Lowest energy at 5/2 flux quanta per cell in an oblique lattice with plane group p2

A spinless charge in the infinite plane has H = (−i∇ − A)² + V, with

V = −0.1 C₁ − 0.05 C₂
C₁ = cos x
C₂ = cos(x + y)

The coordinates are the phases bᵢ·r of the cell's reciprocal basis, so ∇² = ∂x² + 0.5∂x∂y + 1.5∂y², with energies in units of ħ²b₁²/2m. Reciprocal vectors G = (h, j) have integer entries, and |G|² = h² + 0.5hj + 1.5j². Lengths are in units of 1/b₁. The field B = curl A is uniform, and B times the cell's area is 2π × 5/2. Bound the bottom E₀ of the spectrum.

Bounds are rounded outwards (lower ones down, upper ones up) unless marked ≈, and the factors exp(−X/2) and √(1 − exp(−X)) below are rounded up. Percentages come from the printed numbers.

The cell's area is 4π²/√1.4375, so B ≈ 0.47705018, and without V the Landau levels are (2n + 1)B. Term by term, V ≥ v = −(0.1×1 + 0.05×1) = −0.15. Hence E₀ ≥ B + v ≥ 0.3270. By the diamagnetic inequality, E₀ is also at least its value with no field, which plane waves put above −0.0054. To mix the two, let K = (−i∇ − A)² ≥ B and write H = 0.9K + (0.1K + V). The bracket is at least the bottom of −0.1∇² + V, which plane waves put above −0.0428. So E₀ ≥ 0.9B − 0.0428 ≥ 0.3865, better than either.

Let P project on the lowest Landau level. It turns a wave exp(iG·r) into exp(−X/2) times a unitary, with X = |G|²/2B. These are the waves of V and V²:

wave | G² | sum of coefficients' sizes ≤ | X | exp(−X/2) ≤
C₁ | 1 | 1 | 1.048 | 0.593
C₂ | 3 | 1 | 3.144 | 0.208
C₃ = cos y | 1.5 | 1 | 1.572 | 0.456
C₄ = cos 2x | 4 | 1 | 4.192 | 0.123
C₅ = cos(2x + y) | 6.5 | 1 | 6.81 | 0.034
C₆ = cos(2x + 2y) | 12 | 1 | 12.6 | 0.002

So ‖PVP‖ ≤ 0.1×0.593 + 0.05×0.208 = 0.0697. Each wave leaks out of the level with amplitude √(1 − exp(−X)), so the squared coupling to higher levels is at most (0.1×0.806 + 0.05×0.979)² ≤ 0.01679. It's also at most ‖PV²P‖, and
V² = 0.00625 + 0.005 C₃ + 0.005 C₄ + 0.005 C₅ + 0.00125 C₆
makes that at most 0.00625 + 0.005×0.456 + 0.005×0.123 + 0.005×0.034 + 0.00125×0.002 ≤ 0.00932. The two blocks of H are at least B − 0.0697 ≥ 0.40735 and 3B + v ≥ 1.28115. The 2×2 matrix with that diagonal and squared coupling 0.00932 gives E₀ ≥ 0.3968, the best so far. From above, the level's Gaussian state damps each wave by exp(−X). Centred at (0, 0)π, where C₁ ≈ 1.00 and C₂ ≈ 1.00, it gives E₀ ≤ 0.4399.

The unitaries for (1, 0) and (0, 1) commute up to exp(±2πi × 2/5), so they reduce to 5×5 clock and shift matrices, times phases exp(iθ₁) and exp(iθ₂). Now let P keep N levels. At each θ, Ritz's method gives an upper bound. Any E < (2N + 1)B + v is a lower one if no eigenvalue falls below it on subtracting [PV²P − (PVP)²]/[(2N + 1)B + v − E] (Schur). The best state's energy is stationary in θ, so a grid of half-spacing δ misses it by at most ½Σ|V(G)|(|h| + |j|)²δ² ≈ 0.150δ², an allowance that the lower bounds include.

N | (2N + 1)B + v | E₀ ≥ | E₀ ≤ | width/(B − E₀) | allowance for θ | time
1 | 1.28 | 0.4134 | 0.4174 | 6.5% | 2.0×10⁻⁵ | 0.2 s
2 | 2.24 | 0.4153 | 0.4172 | 3.1% | 2.0×10⁻⁵ | 0.2 s
4 | 4.14 | 0.41571 | 0.41591 | 0.33% | 2.3×10⁻⁶ | 1.2 s
8 | 7.96 | 0.4157387 | 0.4157439 | 0.0085% | 2.3×10⁻⁶ | 2.5 s
20 | 19.41 | 0.4157389 | 0.4157412 | 0.0038% | 2.3×10⁻⁶ | 11 s

So 0.4157389 ≤ E₀ ≤ 0.4157412, and the lattice lowers the energy by between 0.0613089 and 0.0613113. The lowest level's upper bound alone finds 97% of the proved 0.0613089. At other fields:

flux quanta | B | E₀ | B − E₀
0 | 0 | [−0.0054, −0.0053] | [0.0053, 0.0054]
2 | 0.38164 | [0.3270, 0.3272] | [0.0544, 0.0547]
5/2 | 0.47705018 | [0.4157389, 0.4157412] | [0.0613089, 0.0613113]
6 | 1.14492 | [1.0563, 1.0566] | [0.0883, 0.0887]